The low levels of an electron and 4 charges in a centred triangle

Centre 1 (charge 4) is at (0,0,0); centres 2–4 (charge −0.1) are at height z = 0, 4 from the z axis, at azimuths 0°, 120° and 240°. They are held fixed. An electron in ℝ³, at distances r₁, …, r₄ from them, has H = −½Δ − 4/r₁ + 0.1/r₂ + 0.1/r₃ + 0.1/r₄ in atomic units. Which levels lie below −0.605, and in what order?

Bounds are rounded outwards (lower ones down, upper ones up). Gaps come from the printed bounds.

The point group D₃h makes the sites within {2–4} equivalent. Its 6 symmetry sectors are named here by a function that belongs to each, about the centroid, (s) being the invariant one and φ the azimuth; (x,y) and (xz) are 2-fold. The second level of (s) is called 2(s). One s orbital on each of the 4 sites spans 2×(s) and (x,y), and the 12 p orbitals span (s), 3×(x,y), 2×(z), (xz) and (sin 3φ).

Charge 4 alone has shells at −8, −2 and −8/9, and the others add 0.0750 at its site. First-order perturbation theory within each shell is uncertified, and its states, described in brackets, needn't resemble the true ones. Matched to each sector's levels by rank, it puts 1(s) (1s) near −7.925, 1(z) (2p) near −1.927, 2(s) (2s) near −1.925, 1(x,y) (2p) near −1.924, 3(s) (mostly 3d) near −0.8245, 2(z) (3p) near −0.8242, 1(xz) (3d) near −0.8184, 2(x,y) (mostly 3p) near −0.8175, 4(s) (mostly 3s) near −0.8100 and 3(x,y) (mostly 3d) near −0.8045.

By Birman–Schwinger, the levels below −(1.1)²/2 are as many as the eigenvalues above 1.1 of Σ ZᵢPᵢₙ/n, where Zᵢ is site i's charge and Pᵢₙ projects on its shell n of Sturmians (hydrogen orbitals with exponent 1.1) in the inner product of −½Δ + 0.605. Past shell N, 0 ≤ 1/n ≤ 1/(N+1). The count is largest with 1/(N+1) for the charge 4 and 0 for the negative ones, and smallest the other way round. The larger count is finite once 4/(N+1) < 1.1, from N = 3 on. Interval arithmetic gives these numbers of levels in each sector, and of states in all:
N | (s) | (x,y) | (z) | (xz) | others | states | time
2 | ≥2 | ≥1 | ≥1 | ≥0 | ≥0 | ≥5 | 20 ms
3 | 4 | 3 | 2 | 1 | 0 | 14 | 20 ms
So exactly 14 states, not counting spin, lie below −0.605.

Moving the exponent from 1.1 until a count changes encloses each level E.
level | N=4 (0.2 s) | N=8 (0.5 s) | N=13 (5.4 s) | functions | last gap/(−E)
1(s) | [−8.00, −7.76] | [−8.00, −7.86] | [−7.957, −7.903] | 354 | 0.7%
2(s) | [−1.98, −1.87] | [−1.938, −1.903] | [−1.935, −1.914] | 354 | 1%
3(s) | [−0.870, −0.804] | [−0.831, −0.819] | [−0.8272, −0.8220] | 354 | 0.6%
4(s) | [−0.848, −0.786] | [−0.817, −0.802] | [−0.8131, −0.8069] | 354 | 0.8%
1(x,y) | [−1.99, −1.87] | [−1.948, −1.914] | [−1.9302, −1.9217] | 605 | 0.4%
2(x,y) | [−0.853, −0.796] | [−0.829, −0.812] | [−0.8215, −0.8162] | 605 | 0.6%
3(x,y) | [−0.843, −0.782] | [−0.815, −0.799] | [−0.8078, −0.8037] | 605 | 0.5%
1(z) | [−2.00, −1.88] | [−1.950, −1.917] | [−1.9328, −1.9244] | 286 | 0.4%
2(z) | [−0.855, −0.798] | [−0.837, −0.816] | [−0.8294, −0.8220] | 286 | 0.9%
1(xz) | [−0.866, −0.801] | [−0.8264, −0.8165] | [−0.8198, −0.8182] | 484 | 0.2%
Of 35 pairs of levels in different sectors, these columns order 19, 22 and 29. N = 13 proves 1(s) < (2(s), 1(z), 1(x,y), not fully ordered) < (2(z), 3(s), overlapping) < (2(x,y), 1(xz), overlapping) < (4(s), 3(x,y), overlapping).

The counts are also what Lehmann's method needs. If (H−λ)(H+0.605) is negative on the span of m independent trial functions of a sector, the top m of its counted levels lie above λ. With Ritz's upper bounds, even-tempered s, p, d and f Gaussians of that symmetry give
1(s) in [−7.92530, −7.92498], 2(s) in [−1.92535, −1.92499], 3(s) in [−0.82533, −0.82462] and 4(s) in [−0.81147, −0.81061] (122 functions, 6.9 s);
1(x,y) in [−1.92428, −1.92410], 2(x,y) in [−0.81841, −0.81766] and 3(x,y) in [−0.80581, −0.80505] (135 functions, 10 s);
1(z) in [−1.92693, −1.92672] and 2(z) in [−0.8255, −0.8243] (51 functions, 3.0 s);
1(xz) in [−0.81929, −0.81846] (58 functions, 7.3 s).
Taking the better of each pair of bounds, 1(s) < 1(z) < 2(s) < 1(x,y) < (2(z), 3(s), overlapping) < 1(xz) < 2(x,y) < 4(s) < 3(x,y).

The first excitation, to 1(z), costs between 5.99 and 6.00. Among the pairs of levels in different sectors that the first-order estimate orders, these bounds confirm 34 and reverse none.

With all lengths times 1.5, N = 13 gives 1(s) in [−7.995, −7.913], 1(z) in [−1.964, −1.945], 2(s) in [−1.959, −1.936], 1(x,y) in [−1.963, −1.944], 3(s) in [−0.8456, −0.8399], 2(z) in [−0.850, −0.837], 1(xz) in [−0.8436, −0.8389], 2(x,y) in [−0.8456, −0.8370], 4(s) in [−0.8400, −0.8309] and 3(x,y) in [−0.8404, −0.8320]. These enclosures don't show that any pair changes order.